A particle in a polyomino of 15 squares

· · · · · · A ·
B C D E F G H I
J K L M N · · ·
· · · O · · · ·

A to O are unit squares. Bound the lowest eigenvalue λ of the continuum −∇² in the lettered region, with ψ = 0 on its walls. Then bound the probabilities of some well-occupied squares.

Bounds, including those on probabilities, are rounded outwards (lower ones down, upper ones up). Gaps and the probabilities' ranges come from the printed bounds.

Enlarging the region lowers λ, so the enclosing 8×4 box gives λ ≥ π²(1/64 + 1/16) ≥ 0.7710. Rounding it into a disc of the same area 15 also lowers it (Faber–Krahn), so λ ≥ 2.4048²π/15 ≥ 1.211. Along a wall-to-wall chord of length ℓ, the kinetic energy is at least π²/ℓ² per unit probability. Summed over the axis-parallel chords through a point, 1/ℓ² is 1/64 + 1/9 = 73/576 in E; 1/25 + 1/9 = 34/225 in M; 1/64 + 1/4 = 17/64 in B, C, D, F and H; 1/25 + 1/4 = 29/100 in J, K, L and N; 1/64 + 1 = 65/64 in G and I; 1/9 + 1 = 10/9 in O; and no less in A. So λ ≥ 73π²/576 ≥ 1.250.

The inscribed 5×2 rectangle BCDEFJKLMN gives λ ≤ 29π²/100 ≤ 2.863. A better trial state mixes the normalized ground states of three rectangles, each extended by zero: u₁ on BCDEFJKLMN (5×2, level 2.863), u₂ on BCDEFGHI (8×1, level 10.03) and u₃ on EMO (1×3, level 10.97). Where they overlap, (∫uᵢuⱼ, ∫∇uᵢ·∇uⱼ) is (0.457, 1.21) for u₁u₂; (0.369, 0.552) for u₁u₃; (0.157, 0.198) for u₂u₃. These are rounded to the safe side, and ψ = 50u₁ + u₂ + 3u₃ has ∫ψ² ≥ 2667.342 and ∫|∇ψ|² ≤ 7554.048, so λ ≤ 2.833.

Hersch's method gives each shared edge its own number p, and adds p∫ψ² over that edge to the energy on one side and −p∫ψ² on the other, which changes nothing in total. Each square then separates into intervals with these Robin coefficients at their ends (∞ at walls), and λ is at least the lowest square's level. The table gives each interval's two coefficients and its ground state, with rounded constants and coordinates measured within the square, and adds up the exact levels, each rounded down.

square | x ends: ground state | y ends: ground state | level ≥
A | (∞, ∞): sin(πx) | (−2.71, ∞): sinh(2.68(1−y)) | 9.869 − 7.209 = 2.660
B | (∞, −0.94): sin(0.422x) | (0, ∞): cos(πy/2) | 0.177 + 2.467 = 2.644
C | (0.94, −0.39): sin(0.393x + 0.40) | (0.01, ∞): sin(1.58(1−y)) | 0.154 + 2.487 = 2.641
D | (0.39, 0.02): cos(0.605x − 0.57) | (−0.1, ∞): sin(1.50(1−y)) | 0.366 + 2.263 = 2.629
E | (−0.02, 0.63): cos(0.703x + 0.028) | (−0.16, ∞): sin(1.46(1−y)) | 0.493 + 2.136 = 2.629
F | (−0.63, 2.68): sin(0.462(1−x) + 0.17) | (−0.02, ∞): sin(1.56(1−y)) | 0.213 + 2.427 = 2.640
G | (−2.68, 1.8): cosh(2.68(1−x) + 0.81) | (∞, ∞): sin(πy) | −7.209 + 9.869 = 2.660
H | (−1.8, 2.71): sinh(1.78(1−x) + 0.79) | (∞, 2.71): sin(2.41y) | −3.165 + 5.826 = 2.661
I | (−2.71, ∞): sinh(2.68(1−x)) | (∞, ∞): sin(πy) | −7.209 + 9.869 = 2.660
J | (∞, −0.94): sin(0.422x) | (∞, 0): sin(πy/2) | 0.177 + 2.467 = 2.644
K | (0.94, −0.37): sin(0.432x + 0.43) | (∞, −0.01): sin(1.56y) | 0.186 + 2.447 = 2.633
L | (0.37, −0.29): sinh(0.163x + 0.47) | (∞, 0.1): sin(1.63y) | −0.027 + 2.663 = 2.636
M | (0.29, 0.95): cos(1.02x − 0.28) | (2.71, 0.16): sin(1.26y + 0.44) | 1.048 + 1.591 = 2.639
N | (−0.95, ∞): sin(0.385(1−x)) | (∞, 0.02): sin(1.58y) | 0.148 + 2.507 = 2.655
O | (∞, ∞): sin(πx) | (∞, −2.71): sinh(2.68y) | 9.869 − 7.209 = 2.660

Hence λ ≥ 2.629, set by D and E. Subdividing tightens this. Each row below uses the optimal p on its grid for the lower bound, and Rayleigh–Ritz with piecewise biquadratic functions for the upper one. Graded parts grow as 1:3:5:… from both ends.

parts per side | numbers p | functions | lower | upper | gap/upper | time
1 | 18 | 37 | 2.637 | 2.752 | 4.2% | 9 ms
2 equal | 96 | 193 | 2.662 | 2.728 | 2.4% | 20 ms
4 equal | 432 | 865 | 2.690 | 2.722 | 1.2% | 50 ms
8 equal | 1824 | 3649 | 2.705 | 2.720 | 0.55% | 0.2 s
8 graded | 1824 | 3649 | 2.7119 | 2.7183 | 0.24% | 0.3 s
16 graded | 7488 | 14977 | 2.7162 | 2.7181 | 0.070% | 0.9 s

The certificate's 2.629 closes 94% of the gap between the chords' 1.250 and the upper bound 2.7181.

Add a potential ±v where the ground state has probability P. As a trial state it gives λ(±v) ≤ λ ± vP, so with λ ≤ 2.7181, Hersch's lower bounds on λ(+v) and λ(−v) confine P.

place | v | λ(+v) ≥ | λ(−v) ≥ | proved range of P | best trial state
M | 0.2 | 2.7525 | 2.6746 | 17.2% to 21.8% | 19.3%
L | 0.5 | 2.8020 | 2.6190 | 16.7% to 19.9% | 18.3%
D | 0.5 | 2.7967 | 2.6244 | 15.7% to 18.8% | 17.2%
E | 0.5 | 2.7844 | 2.6345 | 13.2% to 16.8% | 14.9%